Bounds on ground-state correlations in the extended Hubbard model of polyacene

An infinite chain of C4H2 units is modelled by one π orbital on each of the sites A, B, C, D (carbon). Each cell's bonds, with the far end's cell offset in brackets, are of two types:
  α: A–B, C–D, B–A(1), D–C(1), with t = 2.4
  β: A–C, with t = 2.2
Coordination numbers are 3 for A and C, and 2 for B and D.

  H = Σ_bonds [−t T_ij + V q_i q_j] + Σ_sites (U/2) q_i²,

with T_ij = Σ_σ (c†_iσ c_jσ + h.c.) and q_i = n_i − 1. Here V = 4 and U = 10. Energies are in eV. There is n = 1 electron per site, and e is the ground-state energy per site. What can be proved about ⟨q(A0)²⟩ and ⟨T(A0,B0)⟩ and about other local means, in any ground state averaged over the translations and point symmetries of H? Sites are named by position, so B1 is site B of cell 1.

Bounds and proved ranges are rounded outwards (lower ends down, upper ends up), and a tiny safety margin can shift even round values. Percentages and ratios come from the printed numbers.

Averaging also over spin rotations and the particle–hole symmetry changes none of the means bounded here. The state's expectation values (moments) have the given density, and obey four more kinds of constraint. Minimizing and maximizing a mean over all symmetric moments that do so is a semidefinite program, whose dual certifies the range.

Positivity: ⟨O†O⟩ ≥ 0 for every O on one bond, and for all linear combinations of the following. Operators are taken from windows: those of radius 0 to 2, counted in bonds, around the sites A0 B0 A1 B1 A2 hold 5, 10 and 16 sites. The largest supplies c_i; b_i. That of radius 1 supplies S_i; {n_i, n_i²}; c_i c_i; c†_i c_j; c_i c_j; ñ_i c_j; S_i c_j; c†_i c_j c_j; S_i S_j. Here a pair i, j is a bond; ñ_i = n_i − 1; b_iσ = (2n_i,−σ − 1)c_iσ; S is the spin. Adjoints and all spin components are included. Positivity is also imposed for all O on the sites A0 B0 C0 D0. These involve 846 moments and give e ≥ −2.260.

Energy: a ground state lies below every trial state. Uncorrelated sites, filled at random so as to minimize just the on-site terms, have energy 0. A Hartree–Fock state (local spins up to 0.31, hardly any net spin) gives e ≤ −1.797. Matrix-product states of bond dimension 16, 40 and 100 give e ≤ −1.917, −2.008 and −2.030. So the moments' energy is held below −2.030.

Stationarity: ⟨[H, O]⟩ = 0 for every number-conserving O. A search among O of low degree gave eight independent equations with no new moments, raising the bound to −2.256.

Stability: the state is a ground state of H − μN for some chemical potential μ, so ⟨O†[H − μN, O]⟩ ≥ 0. This is imposed for linear combinations of one-site operators from the window of radius 1. Particle–hole symmetry allows μ = 0, so they may add or remove particles. For Hermitian O it is the sum rule ⟨[O, [H, O]]⟩ ≥ 0:
  O = q(A0) gives 4.8⟨T(A0,B0)⟩ + 2.2⟨T(A0,C0)⟩ ≥ 0.

The table has the proved ranges as constraints are added, and then as some are weakened again.
constraints | ⟨q(A0)²⟩ | ⟨T(A0,B0)⟩ | seconds
single bonds and energy | 0.030 to 0.970 | 0.387 to 2.000 | 0.2
positivity and energy | 0.197 to 0.710 | 0.797 to 1.251 | 9
+ stationarity | 0.261 to 0.683 | 0.822 to 1.239 | 9
+ stability | 0.261 to 0.683 | 0.822 to 1.239 | 11
all four, with the mean-field ceiling −1.797 | 0.214 to 0.762 | 0.665 to 1.264 | 10
no energy ceiling | 0.000 to 0.987 | −0.001 to 1.267 | 9
no energy ceiling and no stability | 0.000 to 1.000 | −1.259 to 1.267 | 9
For ⟨q(A0)²⟩, stationarity narrows the range by 18%. With no ceiling it is 2.3 times as wide. For ⟨T(A0,B0)⟩, stationarity narrows the range by 8.1%. With no ceiling it is 3.0 times as wide, and there stability cuts 50% of the range.

With all constraints, and P_ij = c†_i↑ c†_i↓ c_j↓ c_j↑ + h.c., the proved ranges are these, beside uncertified values.
mean | bonds apart | proved range | best trial state | mean field
⟨q(A0)²⟩ | 0 | 0.261 to 0.683 | 0.389 | 0.386
⟨q(B0)²⟩ | 0 | 0.199 to 0.672 | 0.318 | 0.314
⟨T(A0,B0)⟩ | 1 | 0.822 to 1.239 | 1.065 | 1.031
⟨T(A0,C0)⟩ | 1 | 0.056 to 1.241 | 0.807 | 0.827
⟨S(A0)·S(B0)⟩ | 1 | −0.332 to −0.067 | −0.211 | −0.173
⟨S(A0)·S(C0)⟩ | 1 | −0.334 to 0.120 | −0.118 | −0.121
⟨S(B0)·S(B1)⟩ | 2 | −0.377 to 0.250 | 0.061 | 0.096
⟨S(B0)·S(C0)⟩ | 2 | −0.296 to 0.163 | 0.051 | 0.073
⟨S(A0)·S(A1)⟩ | 2 | −0.241 to 0.250 | 0.034 | 0.058
⟨q(A0) q(B0)⟩ | 1 | −0.535 to −0.092 | −0.165 | −0.133
⟨q(A0) q(C0)⟩ | 1 | −0.518 to 0.059 | −0.137 | −0.085
⟨q(B0) q(C0)⟩ | 2 | −0.142 to 0.458 | 0.041 | −0.002
⟨q(A0) q(A1)⟩ | 2 | −0.134 to 0.470 | 0.045 | −0.002
⟨q(B0) q(B1)⟩ | 2 | −0.115 to 0.465 | 0.026 | −0.010
⟨P(A0,B0)⟩ | 1 | −0.023 to 0.229 | 0.110 | 0.133
⟨P(A0,C0)⟩ | 1 | −0.162 to 0.231 | 0.066 | 0.085

The sign of the spin correlation is antiferromagnetic for ⟨S(A0)·S(B0)⟩, and left open for ⟨S(A0)·S(C0)⟩, ⟨S(B0)·S(B1)⟩, ⟨S(B0)·S(C0)⟩ and ⟨S(A0)·S(A1)⟩. The ranges exclude none of the mean-field values. The energy itself is known to 11% of the 2.030 gained over the uncorrelated sites: −2.256 ≤ e ≤ −2.030 eV.